Temple's bound with a proved gap for a 14-site piece of the square lattice in the Hubbard model

The sites, with one orbital each, lie on a square grid:

 1   2   3   4
 5   6   7   8   9
        10  11  12
    13  14

The 18 nearest-neighbour bonds are 1–2–3–4, 5–6–7–8–9, 10–11–12, 13–14, 1–5, 2–6, 3–7, 4–8, 7–10, 8–11, 9–12 and 10–14. The Hamiltonian is H = −t Σ hᵢⱼ + U Σ nᵢ↑nᵢ↓, where hᵢⱼ = Σσ (c†ᵢσ cⱼσ + h.c.) hops along a bond. Here t = 1 and U = 3, so energies are in units of t.

With three electrons and total spin 1/2, this finite lattice model has 910 multiplets, with energies E₀ ≤ E₁ ≤ …. We bound E₀ from both sides, using only products of the Hamiltonian with vectors.

Bounds are rounded outwards: lower ones (including Temple's ρ) down, and upper ones (the mean energies) up. Differences and percentages come from the printed numbers.

Temple's inequality says that a state with mean energy m and variance σ² gives E₀ ≥ m − σ²/(ρ − m), provided that m < ρ ≤ E₁. It follows from ⟨(H − E₀)(H − ρ)⟩ ≥ 0. A Ritz value for E₁ is an upper bound, so it can't serve as ρ. But the repulsion is positive, so no level Eⱼ falls as U grows, and at U = 0 all are known. The one-electron levels are ±2.931, ±2.163, ±1.503, ±1.305, ±0.726, ±0.413 and ±0.269. Listing their occupations from the lowest up, the free doublets begin:

level | occupations | energy
E₀ | 21 | −8.025
E₁ | 201 | −7.365
E₂ | 12 | −7.257
E₃ | 2001 | −7.167
E₄–E₅ | 111 | −6.597

So ρ = −7.365 is valid at U = 3. The trial states are Lanczos vectors grown from the free ground doublet, which has Σ⟨nᵢ↑nᵢ↓⟩ = 0.0028 + 0.0168 + 0.0161 + 0.0041 + 0.0029 + 0.0193 + 0.0426 + 0.0416 + 0.0042 + 0.0110 + 0.0189 + 0.0031 + 0.000007 + 0.0003 ≈ 0.1837, and so m ≈ −8.025 + 3×0.1837. The tridiagonal matrix begins with −7.47, 1.11, −0.49, −0.93, −0.34 on its diagonal and 1.16, 2.75, 2.92, 3.03 beside it. Lehmann's bound is Temple's for the vector of the same Krylov space that makes it highest. Widths are shares of the 0.184 that m gains in all.

Lanczos steps | m ≥ E₀ | σ² | ρ − m | Temple | width | Lehmann | width
0 | −7.473 | 1.35 | 0.108 | −20.0 | 6808% | −20.0 | 6808%
1 | −7.628 | 0.131 | 0.263 | −8.13 | 273% | −8.09 | 251%
2 | −7.6488 | 0.0278 | 0.2838 | −7.747 | 53% | −7.728 | 43%
3 | −7.6539 | 0.00878 | 0.2889 | −7.685 | 17% | −7.676 | 12%
4 | −7.6555 | 0.00316 | 0.2905 | −7.667 | 6.3% | −7.6626 | 3.9%
6 | −7.6563 | 0.000561 | 0.2913 | −7.6583 | 1.1% | −7.6574 | 0.60%
8 | −7.656467 | 0.000197 | 0.291467 | −7.65715 | 0.37% | −7.65673 | 0.14%
10 | −7.656523 | 0.000057 | 0.291523 | −7.65672 | 0.11% | −7.656599 | 0.041%
12 | −7.656535 | 0.0000082 | 0.291535 | −7.656564 | 0.016% | −7.656551 | 0.0087%

Taking E₀ ≈ −7.656535, after two steps the upper bound is off by 0.0077 and Temple's by 0.090. The inequality allows the admixed states to sit at ρ, 0.292 above E₀, while their typical excitation energy σ²/(m − E₀) is 0.0278/0.0077 ≈ 3.6. The numerical E₁ ≈ −7.063 in place of ρ would narrow Temple's last bracket by a factor of 2.04. Temple's last bound is −7.656564, and Lehmann's best gives −7.656551 ≤ E₀ ≤ −7.656535. This doublet is nondegenerate, with the next at least 0.291535 higher.